Closing an energy window from both sides: 6 electrons in 6 orbitals of ketene with its C1–H4 and C1–H5 bonds stretched to 2.10 Å

Ketene (C₂H₂O, SMILES C=C=O, with its heavy atoms numbered from the left), with its C1–H4 and C1–H5 bonds stretched from 1.07 to 2.10 Å. Bond lengths in Å: C1–C2 1.29; C2–O 1.16. We keep 6 electrons in 6 delocalized RHF/def2-SVP orbitals, named by their main parts, and freeze the other 16. Filled in the mean field: 1 = σ(H4–C1–H5), 2 = π(C1–C2), 3 = σ′(H4–C1–H5). Empty: 4 = σ*(C1–H4) + σ*(C1–H5), 5 = σ*(C1–H4) − σ*(C1–H5), 6 = π*(C1–C2–O).

H = Σ h_pq E_pq + ½ Σ (pq|rs)(E_pq E_rs − δ_qr E_ps), where E_pq = a_p†a_q + b_p†b_q, and a and b annihilate up and down electrons. Our bounds are for this finite model, defined by these rounded integrals, with h_pq = h_qp, (pq|rs) = (qp|rs) = (rs|pq) and all others zero. All energies are in millihartree.
h11 = −2310, h22 = −2244, h33 = −1974, h44 = −1820, h55 = −1981, h66 = −1678, h14 = −393, h26 = −263, h35 = −385
(11|11) = 454, (11|22) = 366, (11|33) = 349, (11|44) = 384, (11|55) = 402, (11|66) = 323, (22|22) = 488, (22|33) = 312, (22|44) = 291, (22|55) = 374, (22|66) = 456, (33|33) = 333, (33|44) = 341, (33|55) = 362, (33|66) = 283, (44|44) = 397, (44|55) = 374, (44|66) = 261, (55|55) = 436, (55|66) = 331, (66|66) = 501
(12|12) = 31, (13|13) = 80, (14|14) = 111, (15|15) = 48, (16|16) = 27, (23|23) = 9, (24|24) = 12, (25|25) = 13, (26|26) = 120, (34|34) = 89, (35|35) = 105, (36|36) = 5, (45|45) = 109, (46|46) = 13, (56|56) = 8
(11|14) = 106, (11|26) = 94, (11|35) = 70, (22|14) = 104, (22|26) = 25, (22|35) = 115, (33|14) = 20, (33|26) = 41, (33|35) = 26, (44|14) = 23, (44|26) = 64, (44|35) = −7, (55|14) = 63, (55|26) = 76, (55|35) = 73, (66|14) = 89, (66|26) = −41, (66|35) = 96
(12|16) = 28, (12|24) = 18, (12|46) = 18, (13|34) = −57, (13|45) = 86, (14|26) = 46, (14|35) = 89, (15|34) = 47, (15|45) = −17, (16|24) = 16, (16|46) = 18, (23|25) = 10, (23|36) = 4, (23|56) = 7, (24|46) = 12, (25|36) = 6, (25|56) = 9, (26|35) = 31, (34|45) = −81, (36|56) = 5

We want a narrow window on the energy E of the lowest singlet. Is the lower bound or the trial state more at fault? The variational 2-RDM (two-electron reduced density matrix) lower bound, or bootstrap, is a semidefinite program. Its unknowns are the one- and two-body moments (expectation values), and it minimizes ⟨H⟩ under conditions that the true state meets. The moments that it finds, the minimizer, need not be those of any state. They can be taken real, and averaged over spin rotations and the changes of orbitals' signs that leave H unchanged. We start with the sum rules ⟨N⟩ = 6, ⟨E_pq N⟩ = 6⟨E_pq⟩ and ⟨S²⟩ = 0, and with ⟨O†O⟩ ≥ 0 for every O that removes two electrons (the P condition), adds two (Q) or moves one (G). At each step we try further conditions, going on to larger ones, up to a limit, if none gains much. We shortlist them by their results, and from that list keep the cheapest that gains at least two thirds as much as the best. We then try some larger trial states, and take the smallest that would gain more than that condition did. As if full CI were out of reach, we allow at most 148 coefficients.

For orbital 1, say, n1 = E11, m1 = 2 − n1, S1 is its spin, and z1, s1 and d1 project on zero, single and double occupation. A configuration lists the number of electrons in each orbital. The upper bound comes from a cheap configuration-interaction (CI) trial state, here CI in the configurations 222000, 121110, 220200, 022200, 220020 and 202002, at −8012.427. Its main configurations, with their weights rounded down, are 222000 86.4%, 121110 4.9%, 220200 3.6%, 022200 2.0%, 220020 1.6%, 202002 1.3%. We start from the minimizer's likeliest configuration, and add others, now and later, in order of their gains in perturbation theory. Numbers are computed in floating point unless they are called proved. Proved bounds are rounded outwards. Unproved energies and gains can be off by 1 in their last digit, as we round them so that they add up. Working uses the printed numbers, an expectation value given without working uses the unrounded moments, and a 0 may be a small number rounded.

Step 1. P, Q and G give −8045.694, which leaves a gap of 33.267. We show a few of the moments, rounded, in units of 10⁻⁴. We mostly pick ones that differ a lot from the trial state's, or that a test below depends on.
moment | meaning | trial state | minimizer
d6 | π*(C1–C2–O) doubly occupied | 132 | 257
m1 | holes in σ(H4–C1–H5) | 899 | 1678
n5 | electrons in orbital 5 | 821 | 1482
m2n6 | holes in π(C1–C2) times electrons in π*(C1–C2–O) | 526 | 1110
S4·S6 | spin correlation of orbital 4 and π*(C1–C2–O) | 0 | −97
E53² | a pair from σ′(H4–C1–H5) to orbital 5 | −2362 | −3502
E61E42 | electrons from σ(H4–C1–H5) to π*(C1–C2–O) and from π(C1–C2) to orbital 4 | 0 | −1293
Against the trial state, the minimizer changes the terms of H that move no electrons by +54.47. Among the others, it saves most on moving two electrons from σ(H4–C1–H5) and π(C1–C2) to orbital 4 and π*(C1–C2–O) (−15.20), then a pair from σ′(H4–C1–H5) to orbital 5 (−11.97), then an electron from σ′(H4–C1–H5) to orbital 5 (−11.54).
With K = n4 + n5 + n6 electrons excited, ⟨K(K − 1)⟩/⟨K⟩ would be 1 for double excitations alone. It is 1.00 in the trial state and 1.40 in the minimizer, whose excitations come in larger bunches.

Erdahl's T1 condition is ⟨O†O + OO†⟩ ≥ 0 for any sum O of products of three annihilators. The three-body terms cancel. T2 is like T1, but for products of a creator followed by two annihilators. The negative eigenvalues of the whole T1 matrix, over spin orbitals, add up to −3188 in those units, with most weight on products of the orbitals 235 (9%), 256 (7%), 146 (7%) and 126 (6%). Those of T2 add up to −14917, led by 5†45 (3%), 6†26 (3%), 5†35 (3%) and 4†26 (3%).

To find the numbered tests, we scan thousands of simple inequalities at the minimizer, and pick a few that it breaks, favouring short ones with a large estimated gain.

(1) X = m2 − n6, or 2 less the electrons in π(C1–C2) and π*(C1–C2–O), takes integer values, so X² ≥ X.
⟨X⟩ = ⟨m2 − n6⟩ = 632 − 565 = 67
⟨X²⟩ = ⟨m2 + n6 + 2 z2 + 2 d6 − 2 m2n6⟩ = 632 + 565 + 2(261) + 2(257) − 2(1110) = 13
⟨½X(X − 1)⟩ = ½(13) − ½(67) = −27, which is impossible. The trial state gives 0.

(2) An odd number of electrons in orbital 4 leaves a net spin. With Y = n4 − 1 and T = S4 + 2 S6, Y + 2Tz is odd, so its square is at least 1, and averaging over rotations gives 3Y² + 4T² ≥ 3.
⟨Y²⟩ = ⟨1 − n4 + 2 d4⟩ = 10000 − 2312 + 2(676) = 9040
⟨T²⟩ = ⟨¾ s4 + 3 s6 + 4 S4·S6⟩ = ¾(961) + 3(51) + 4(−97) ≈ 486
⟨3Y² + 4T² − 3⟩ = 3(9040) + 4(486) − 30000 = −936, which is impossible. The trial state gives 0.

T2′ extends T2 by letting each of its two squares add its own single annihilators, on any of the same orbitals, to O. Three sets in braces give the orbitals for each of O's three factors. Doublet or quartet limits O to that spin. We can ask that a few orbitals have a positive reduced density matrix, with only the electron numbers and spins that the other orbitals can complete. Its higher moments are new unknowns, shared with any other condition on those orbitals.
A condition's cost is its number of Lagrange multipliers: one for an equation or inequality, and r(r + 1)/2 for each spin block with r rows, which makes 2034 for P, Q and G. Its least eigenvalue is that of its matrix at the current minimizer, in the moments' units, with a row for each distinct product of operators. Its gain is the rise in the bound when we add it and solve again. A density matrix has a row for each allowed state. Higher moments are chosen to make the least eigenvalue as large as possible, even where kept conditions share them.
To search for good orbitals for a type of condition, we estimate the gains of many choices, solve with up to three of the most promising, and list the best. Other candidates may just take the orbitals of a numbered test. In all we solve with 10 conditions, and list 7.
condition | cost | least eigenvalue | gain
(1) alone | 1 | – | 0.089
density matrix of {2,6} | 15 | −3.4 | 0.089
(2) for every choice of orbitals | 30 | – | 0.453
T1 on {3,4}{1,3,4}{1,4,5} | 146 | −110 | 1.765
density matrices of {1,4,6}, {2,4,6} and {3,4,5} | 315 | −5.5 | 1.327
T2′ on {1,4,6}†{6}{1,2,4} | 396 | −73 | 1.782
doublet T2 on {2,6}†{1,3,4}{3,4,5} | 406 | −93 | 2.080
We keep T1 on {3,4}{1,3,4}{1,4,5}, and the gap falls to 31.502.

We can also lower the upper bound. The trial state has 7 coefficients, one for each spin-adapted configuration, and we try some with more.
trial state | coefficients | fall in energy
the same CI with 020220, 112101, 022020, 122100, 021210, 211011, 101112 and 120120 added | 18 | 19.229
CI with no singly occupied orbital (DOCI) | 20 | −36.107
CI with a fixed number of electrons in each group of orbitals (2 in {1,4}, 2 in {2,6}, 2 in {3,5}) | 37 | 11.438
multireference CISD (up to two electrons moved from 222000, 121110 or 220200) | 137 | 22.359
We move to the same CI with 020220, 112101, 022020, 122100, 021210, 211011, 101112 and 120120 added, at −8031.656, and the gap falls to 12.273.

Step 2.
moment | meaning | trial state | minimizer
d6 | π*(C1–C2–O) doubly occupied | 135 | 254
m2 | holes in π(C1–C2) | 343 | 608
m2n5 | holes in π(C1–C2) times electrons in orbital 5 | 37 | 403
S5·S6 | spin correlation of orbital 5 and π*(C1–C2–O) | −14 | 37
E62² | a pair from π(C1–C2) to π*(C1–C2–O) | −2187 | −2925
⟨K(K − 1)⟩/⟨K⟩ is 1.43, against 1.14 in the trial state.

The negative eigenvalues of T1 add up to −2045, led by 236 (8%), 256 (8%), 146 (8%) and 235 (8%). Those of T2 add up to −10293, led by 6†26 (4%), 1†26 (3%), 2†26 (3%) and 6†16 (3%).

(3) W = S4·S6 − S5·S6 vanishes unless π*(C1–C2–O) has an unpaired electron. If only orbital 4 has one too, W ≥ −¾, and if only 5 has, W ≥ −¼. If both have, W is 0 in the quartet and ±½√3 in the doublets. So, rounding down, W ≥ −⅞ s6.
⟨⅞ s6 + S4·S6 − S5·S6⟩ = ⅞(50) + (−72) − 37 ≈ −65, which is impossible. The trial state gives 38. Mixing in 65/103 ≈ 63% of the trial state would repair it, so alone it can close at most that much of the gap.

(4) The spin of π*(C1–C2–O) can't pair fully with π(C1–C2) and orbital 4 at once. They have spin j ≤ 1, and its product with a spin ½ is at least −(j + 1)/2. So S6·(S2 + S4) ≥ −s6.
⟨s6 + S2·S6 + S4·S6⟩ = 50 + (−22) + (−72) = −44, which is impossible. The trial state gives 28.8. So alone it can close at most 44/72.8 ≈ 60% of the gap.

Braces limit O to some orbitals.
We solve with 13 conditions, and list 8.
condition | cost | least eigenvalue | gain
(3) alone | 1 | – | 0.147
(4) alone | 1 | – | 0.175
(4) for every choice of orbitals | 60 | – | 0.175
T2 on {2,6}†{1,4}{2,6} | 172 | −95 | 1.374
T1 on {2,3,5,6} | 220 | −78 | 1.132
doublet T2 on {2,6}†{1,3,4}{3,4,5} | 406 | −84 | 1.637
density matrices of {1,2,6}, {1,4,6}, {2,4,6} and {4,5,6} | 420 | −4.5 | 1.081
density matrix of {1,2,4,6} | 860 | −3.4 | 3.852
We keep the density matrix of {1,2,4,6}, and the gap falls to 8.421.

trial state | coefficients | fall in energy
the same CI with 200202 and 002202 added | 20 | 1.776
the same CI with 200202, 002202, 200022 and 011211 added | 23 | 2.799
CI with at most two singly occupied orbitals | 110 | −54.198
CISDT (up to three electrons moved from 222000) | 120 | −6.074
The condition gained more, so the trial state stays.

Step 3.
moment | meaning | trial state | minimizer
m2 | holes in π(C1–C2) | 343 | 558
n6 | electrons in π*(C1–C2–O) | 343 | 532
m2n6 | holes in π(C1–C2) times electrons in π*(C1–C2–O) | 613 | 909
n5n6 | electrons in orbital 5 times electrons in π*(C1–C2–O) | 37 | 255
E62² | a pair from π(C1–C2) to π*(C1–C2–O) | −2187 | −2666
Against the trial state, the minimizer changes the terms of H that move no electrons by +17.19. Among the others, it saves most on moving a pair from π(C1–C2) to π*(C1–C2–O) (−5.75), then two electrons from σ(H4–C1–H5) and π(C1–C2) to orbital 4 and π*(C1–C2–O) (−4.62), then a pair from σ′(H4–C1–H5) to orbital 5 (−3.43).

The negative eigenvalues of T1 add up to −781, led by 236 (13%), 235 (12%), 256 (7%) and 146 (7%). Those of T2 add up to −4052, led by 3†14 (5%), 3†15 (3%), 5†35 (3%) and 5†46 (3%).

(5) This tests the amplitude for moving two electrons from π(C1–C2) and orbital 5 to σ′(H4–C1–H5) and π*(C1–C2–O) with the T2 operators u = E56a2, v = E32a2 and w = E65a2, writing (u,v) for ⟨u†v + vu†⟩.
(u,u) = ⟨n6 + ½ m2n5 − ½ m2n6 − ½ n5n6 − 2 S5·S6⟩ = 532 + ½(236) − ½(909) − ½(255) − 2(−9) = 86
(v,v) = ⟨½ m3 + z2 − ½ m2m3⟩ = ½(1976) + 203 − ½(225) = 1078.5
(w,w) = ⟨n5 − ½ m2n5 + ½ m2n6 − ½ n5n6 − 2 S5·S6⟩ = 1411 − ½(236) + ½(909) − ½(255) − 2(−9) = 1638
(u,v) = ⟨½ E32E65⟩ = ½(−725) = −362.5
(u,w) = ⟨E65²⟩ = 142
(v,w) = ⟨½ E23E65⟩ = ½(−46) = −23
For O = 12u + 4v − w, (O,O) = 144(86) + 16(1078.5) + 1638 + 96(−362.5) − 24(142) − 8(−23) = −6746, which is impossible. The trial state gives 8300.

We solve with 19 conditions, and list 9. From a long list like this one we also drop some at random, but never the best of all.
condition | cost | least eigenvalue | gain
doublet T2 on {2,6}†{2,6}{3,5} | 136 | −47 | 0.170
T2 on {3,5,6}†{2}{2,5,6} | 141 | −28 | 0.089
T2′ on {1,3}†{1,3}{4,5} | 336 | −5.4 | 0.002
doublet T2 on {2,6}†{1,3,4}{3,4,5} | 406 | −30 | 0.228
density matrix of {2,3,5,6} | 860 | −2.4 | 0.916
T1 on {1,2,3}{2,5,6}{3,4,5} | 1099 | −57 | 0.673
density matrices of {1,3,4,5} and {2,3,5,6} | 1720 | −2.4 | 1.615
all of T1 | 2695 | −62 | 1.239
T2 on {1,2,3,4,5,6}†{1,2,3}{3,4,5} | 6429 | −44 | 0.879
The last addition has cut the gain of doublet T2 on {2,6}†{1,3,4}{3,4,5} from 1.637 to 0.228. We keep the density matrices of {1,3,4,5} and {2,3,5,6}, and the gap falls to 6.806.

trial state | coefficients | fall in energy
the same CI with 200202, 002202, 200022 and 011211 added | 23 | 2.799
CISD (up to two electrons moved from 222000) | 55 | −8.427
multireference CISD (up to two electrons moved from 222000 or 121110) | 129 | 1.936
multireference CISD (up to two electrons moved from 222000, 121110 or 220200) | 137 | 3.130
We move to the same CI with 200202, 002202, 200022 and 011211 added, at −8034.455, and the gap falls to 4.007.

Step 4.
moment | meaning | trial state | minimizer
m2 | holes in π(C1–C2) | 418 | 504
n6 | electrons in π*(C1–C2–O) | 418 | 494
S3·S5 | spin correlation of σ′(H4–C1–H5) and orbital 5 | −83 | −121
E41E53 | electrons from σ(H4–C1–H5) to orbital 4 and from σ′(H4–C1–H5) to orbital 5 | −3061 | −3302
E41E62 | electrons from σ(H4–C1–H5) to orbital 4 and from π(C1–C2) to π*(C1–C2–O) | −847 | −1141

The negative eigenvalues of T1 add up to −31, led by 145 (19%), 144 (11%), 134 (9%) and 335 (7%). Those of T2 add up to −551, led by 1†13 (5%), 4†34 (5%), 1†14 (5%) and 3†14 (5%).

We solve with 8 conditions, and list 6.
condition | cost | least eigenvalue | gain
density matrices of {1,2,3}, {1,2,5}, {1,3,6} and {1,5,6} | 420 | 0.55 | 0.000
density matrix of {1,4,5,6} | 860 | −0.38 | 0.742
all of T1 | 2695 | −4.7 | 0.102
T2′ on {1,2,3}†{3,4,5}{1,2,3,4} | 2863 | −11 | 0.256
doublet T2 on {1,2,3,4,5,6}†{1,3,5}{1,3,4,5,6} | 8001 | −21 | 0.665
all of T2′ | 30201 | −42 | 1.322
We keep all of T2′, and the gap falls to 2.685.

trial state | coefficients | fall in energy
the same CI with 110121 and 111111 added | 30 | 0.836
the same CI with 110121, 111111, 022002 and 000222 added | 32 | 1.292
the same CI with 110121, 111111, 022002, 000222, 210201, 002022, 221010 and 202020 added | 36 | 1.791
multireference CISD (up to two electrons moved from 222000, 121110 or 220200) | 137 | 0.331
We move to the same CI with 110121, 111111, 022002, 000222, 210201, 002022, 221010 and 202020 added, at −8036.246, and the gap falls to 0.894.

We stop here, as the conditions have grown too costly.

These four additions cost 32927. Leaving out each addition in turn would lose 0.000, 0.021, 0.140 and 1.322. So T1 on {3,4}{1,3,4}{1,4,5} could now be dropped. For comparison, with the last trial state, P, Q and G would leave 3.209 with all of T1 at a cost of 2695, or 1.055 with all of T2′ at a cost of 30201.

For the conditions that we kept, the Lagrange multipliers write H as a constant plus terms with nonnegative expectation values (a sum-of-squares certificate, too long to print). Rounding them and the trial state, checking in exact arithmetic and rounding the result outwards proves −8037.140 ≤ E ≤ −8036.246.
Evaluating the certificate in the trial state shows where the remaining gap is, rounded so as to add up: 0.012 in P, 0.038 in Q, 0.201 in G, 0.086 in the density matrix of {1,2,4,6}, 0.104 in the density matrices of {1,3,4,5} and {2,3,5,6} and 0.453 in all of T2′. The other condition has under 0.001. Full CI, which is affordable here, gives −8036.877, so 0.631 of the gap is the trial state's own error.